A sum of squares for the cluster model in a field on a tetrahedron

Each site has a spin ½ with Pauli matrices X, Y, Z, and a string is a product of these. Enclose the lowest eigenvalue E₀ of
  (a) H = −2X₁Z₂Z₃Z₄ − 2Z₁X₂Z₃Z₄ − 2Z₁Z₂X₃Z₄ − 2Z₁Z₂Z₃X₄ − X₁ − X₂ − X₃ − X₄
  (b) H = −3X₁Z₂Z₃Z₄ − 3Z₁X₂Z₃Z₄ − 3Z₁Z₂X₃Z₄ − 3Z₁Z₂Z₃X₄ − 2X₁ − 2X₂ − 2X₃ − 2X₄

Bounds are rounded outwards (lower ones down, upper ones up). Percentages come from the rounded numbers as printed.

(a) Giving each term its own lowest eigenvalue, E₀ ≥ −12. The aim is to write the energy as a constant plus squares A†A, whose means cannot be negative. H is unchanged by the site permutations (1 2 3 4) and (1 2). Average the ground state over the group that these generate, and write ≃ between operators that then have equal means. Then H ≃ −8Z₁Z₂Z₃X₄ − 4X₁. In A†A, two strings with real coefficients leave a cross term only if they commute, and a relative factor i reverses that. Take
  A₁ = 4 − Z₁X₂Z₃Z₄ + 9Z₁Z₂X₃Z₄ + 2Z₁Z₂Z₃X₄ − 5X₄ − 7Y₁Y₃ − 7Y₃Y₄ − 3iZ₁Y₂Z₃X₄ + iZ₁Z₂Y₃X₄ − 3iZ₁Z₂X₃Y₄ − iZ₁X₂Z₃Y₄ − Z₁Z₂Z₄
    A₁†A₁ = 246 − 18Z₁X₂Z₃Z₄ + 14Z₁Z₂X₃Z₄ − 110Z₁Z₂Z₃X₄ − 92X₄ − 56Y₁Y₃ − 18Y₃Y₄ − 22Z₁Z₂Z₄ − 12Y₂Y₃ − 4Y₂Y₄ − 14X₁X₂X₃Z₄ − 14Z₁X₂X₃X₄ − 2Y₂X₃Y₄ − 12Y₂Y₃X₄ − 126X₁Z₂Z₃Z₄ − 54X₂Y₃Y₄ − 14X₃ + 22Z₁Z₂Z₃ + 28X₁Z₂X₃X₄ − 12X₂ + 70Y₁Y₃X₄ + 98Y₁Y₄ + 14X₁Z₂X₄ − 14Z₁X₂X₃ − 6X₂X₃ + 6Z₂Z₄ − 6Z₃Z₄ + 6X₃X₄ ≃ 246 − 240Z₁Z₂Z₃X₄ − 118X₁ + 8Y₁Y₂ + 2Y₁Y₂X₃
Let W = A₁†A₁, and compare it with the energy term by term:
operator | coefficient in W | in 30H
Z₁Z₂Z₃X₄ | −240 | −240
X₁ | −118 | −120
Y₁Y₂ | 8 | 0
Y₁Y₂X₃ | 2 | 0
1 | 246 | 0
So 30H ≃ W − 246 − 2X₁ − 8Y₁Y₂ − 2Y₁Y₂X₃. As ⟨W⟩ ≥ 0 and no string's mean exceeds 1 in size, E₀ ≥ (−246 − 2 − 8 − 2)/30 = −43/5 = −8.6.

For an upper bound, start from the state with Z₁Z₂Z₃X₄ = Z₁Z₂X₃Z₄ = Z₁X₂Z₃Z₄ = X₁Z₂Z₃Z₄ = 1. With c = cos θ and s = sin θ, U = exp(iθG/2) has U†PU = cP + i·sPG if P anticommutes with G. Apply U in turn for
  G = Z₁Z₂X₃Y₄, c₁ = 40/41, s₁ = −9/41
  G = Y₁Z₂Z₃X₄, c₂ = 40/41, s₂ = −9/41
  G = Z₁Z₂Y₃X₄, c₃ = 40/41, s₃ = −9/41
Only products of the fixed strings have nonzero means in the starting state, so ⟨X₁Z₂Z₃Z₄⟩ = c₁c₃ = 1600/1681, ⟨Z₁X₂Z₃Z₄⟩ = c₁c₂c₃ = 64000/68921, ⟨Z₁Z₂X₃Z₄⟩ = c₁c₂ = 1600/1681, ⟨Z₁Z₂Z₃X₄⟩ = c₂c₃ = 1600/1681, ⟨X₁⟩ = −s₂c₃ = 360/1681, ⟨X₂⟩ = 0, ⟨X₃⟩ = −c₂s₃ = 360/1681, ⟨X₄⟩ = −s₁ = 9/41. This gives ⟨H⟩ = −2·(1600/1681) − 2·(64000/68921) − 2·(1600/1681) − 2·(1600/1681) − 360/1681 − 360/1681 − 9/41 ≤ −8.2159.

Hence −8.6 ≤ E₀ ≤ −8.2159, a gap of 4.7% of the trial energy's depth below the spectrum's mean (at 0). Numerically (uncertified) E₀ ≈ −8.3485, so the lower bound has 65% of the slack.

(b) Term by term, E₀ ≥ −20. Average as before. Then H ≃ −12Z₁Z₂Z₃X₄ − 8X₁. Take
  A₁ = 3 + 17Z₁Z₂Z₃X₄ + X₂ − 5X₃ − 3X₄ − 12Y₂Y₄ − 5Y₃Y₄ − 10iZ₁Z₂Y₃X₄ − 3iY₁Z₂X₃Z₄
    A₁†A₁ = 611 + 2Z₁Z₂Z₃X₄ + 6X₂ − 370X₃ − 18X₄ − 72Y₂Y₄ − 30Y₃Y₄ − 102Z₁Z₂Z₃ − 408Z₁X₂Z₃Z₄ − 170Z₁Z₂X₃Z₄ − 102X₁Y₃Y₄ − 10X₂X₃ − 6X₂X₄ − 10X₂Y₃Y₄ − 20Z₁Y₂Y₃X₄ − 6Y₁Y₂X₃Z₄ + 30X₃X₄ + 120Y₂X₃Y₄ + 18Y₁Z₂X₃Y₄ + 120Y₂Y₃ + 100Z₁Z₂Z₄ ≃ 611 − 576Z₁Z₂Z₃X₄ − 382X₁ + 18Y₁Y₂ − 2Z₁Z₂Z₃ + 8Y₁Y₂X₃ + 14X₁X₂ − 8Y₁Y₂Z₃X₄
Let W = A₁†A₁:
operator | in W | in 48H
Z₁Z₂Z₃X₄ | −576 | −576
X₁ | −382 | −384
Y₁Y₂ | 18 | 0
Z₁Z₂Z₃ | −2 | 0
Y₁Y₂X₃ | 8 | 0
X₁X₂ | 14 | 0
Y₁Y₂Z₃X₄ | −8 | 0
1 | 611 | 0
So 48H ≃ W − 611 − 2X₁ − 18Y₁Y₂ + 2Z₁Z₂Z₃ − 8Y₁Y₂X₃ − 14X₁X₂ + 8Y₁Y₂Z₃X₄. Thus E₀ ≥ (−611 − 2 − 18 − 2 − 8 − 14 − 8)/48 = −221/16 = −13.8125.

For an upper bound, start from the state with Z₁Z₂Z₃X₄ = Z₁Z₂X₃Z₄ = Z₁X₂Z₃Z₄ = X₁Z₂Z₃Z₄ = 1. Apply U in turn for
  G = Z₁Z₂X₃Y₄, c₁ = 40/41, s₁ = −9/41
  G = Y₁Z₂Z₃X₄, c₂ = 40/41, s₂ = −9/41
  G = Z₁Z₂Y₃X₄, c₃ = 40/41, s₃ = −9/41
  G = Z₁Y₂Z₃X₄, c₄ = 40/41, s₄ = −9/41
Then ⟨X₁Z₂Z₃Z₄⟩ = c₁c₃c₄ = 64000/68921, ⟨Z₁X₂Z₃Z₄⟩ = c₁c₂c₃ = 64000/68921, ⟨Z₁Z₂X₃Z₄⟩ = c₁c₂c₄ = 64000/68921, ⟨Z₁Z₂Z₃X₄⟩ = c₂c₃c₄ = 64000/68921, ⟨X₁⟩ = −s₂c₃c₄ = 14400/68921, ⟨X₂⟩ = −c₂c₃s₄ = 14400/68921, ⟨X₃⟩ = −c₂s₃c₄ = 14400/68921, ⟨X₄⟩ = −s₁ = 9/41. This gives ⟨H⟩ = −3·(64000/68921) − 3·(64000/68921) − 3·(64000/68921) − 3·(64000/68921) − 2·(14400/68921) − 2·(14400/68921) − 2·(14400/68921) − 2·(9/41) ≤ −12.8358.

Hence −13.8125 ≤ E₀ ≤ −12.8358, a gap of 7.6% of the trial energy's depth below the spectrum's mean (at 0). Numerically E₀ ≈ −12.9776, so the lower bound has 85% of the slack.